Frustrating spins 1/2 on a 10-site fragment of the face-centred cubic lattice

All 10 sites have spin s = 1/2. H = Σ J Sᵢ·Sⱼ over 22 bonds:
J = 1 on 1–3, 1–4, 2–4, 2–5, 3–6, 3–7, 4–6, 4–7, 4–8, 4–9, 5–8, 5–9, 6–10, 7–10, 8–10, 9–10
J = x on 3–4, 4–5, 6–7, 6–8, 7–9, 8–9
As x rises from 0, bound the first point x* at which the ground state's total spin changes.

Bounds are rounded outwards (lower ones down, upper ones up), and the intercepts and slopes of the states' lines are rounded up. Percentages come from the printed bounds.

Write H = A + xB. For x ≤ 0, Lieb–Mattis applies to the sublattices {1,2,6,7,8,9} and {3,4,5,10}, of spins 6×1/2 = 3 and 4×1/2 = 2, so S = 1. Let E be the lowest energy with S = 1, and F that of the other 5 sectors. Certified diagonalization (<0.1 s) gives, at x = 0:
S | multiplets | energy ≥ | slope ⟨B⟩ ≤
0 | 42 | −5.015 | 1.144
1 | 90 | −5.804 | 1.373
2 | 75 | −4.430 | 1.363
3 | 35 | −2.511 | 1.204
4 | 9 | 0.143 | 1.106
The one sector left out has energy ≥ 3.999.

Split B into solvable pieces, with S(…) summing spins:
  S(6,9)·S(7,8) ≥ −1×(1 + 1) = −2
  S₄·S(3,5) ≥ −(1/2)×(1 + 1) = −1
So B ≥ −2 − 1 = −3. By Weyl, F ≥ −5.015 − 3x while E's state at x = 0 gives E ≤ −5.803 + 1.373x, so x* ≥ 0.788/4.373 ≥ 0.180.

E and F are concave, so they lie above their chords and below their states' lines ⟨A⟩ + x⟨B⟩. The spin holds while one of E's lines is under F's chords, and has changed once one of F's lines is under E's chords. A coarse scan first finds the spin changed at x = 1, so start there.
x = 1: E ≥ −4.529 with line −5.605 + 1.077x, and F ≥ −4.831 (S = 0) with line −4.209 − 0.621x.
  −5.803 + 1.373x minus F's chord is −0.788 at 0 and 0.401 at 1, so x* ≥ 1×0.788/1.189 ≥ 0.66.
  −4.209 − 0.621x minus E's chord is 1.595 at 0 and −0.301 at 1, so x* ≤ 1×1.595/1.896 ≤ 0.85.
x = 0.8: E ≥ −4.759 with line −5.718 + 1.202x, and F ≥ −4.709 (S = 0) with line −4.231 − 0.596x.
  [0, 0.8] is safe: at worst, at 0.8, −4.756 < −4.709.
  −5.718 + 1.202x minus F's chord is −0.0474 at 0.8 and 0.315 at 1, so x* ≥ 0.8 + 0.2×0.0474/0.3624 ≥ 0.8261.
  −4.231 − 0.596x minus E's chord is 0.0512 at 0.8 and −0.298 at 1, so x* ≤ 0.8 + 0.2×0.0512/0.3492 ≤ 0.8294.
x = 0.83: E ≥ −4.7222 with line −5.7076 + 1.1873x, and F ≥ −4.727 (S = 0) with line −4.2289 − 0.6x.
  −5.7076 + 1.1873x minus F's chord is −0.04876 at 0.8 and 0.004859 at 0.83, so x* ≥ 0.8 + 0.03×0.04876/0.053619 ≥ 0.8272.
  −4.2289 − 0.6x minus E's chord is 0.0501 at 0.8 and −0.0047 at 0.83, so x* ≤ 0.8 + 0.03×0.0501/0.0548 ≤ 0.8275.

So 0.8272 ≤ x* ≤ 0.8275. The width is 0.036% of the lower end, and Weyl's bound reached 22% of that end. To first order in x, S = 0 would cross at (−5.015 + 5.804)/(1.373 − 1.144) ≈ 3.45. Classical spins start to cant near 0.750. Further diagonalization finds a ground state with S = 0 at x = 0.83, 1 and 1.5; S = 1 at x = 2, 3, 5 and 10.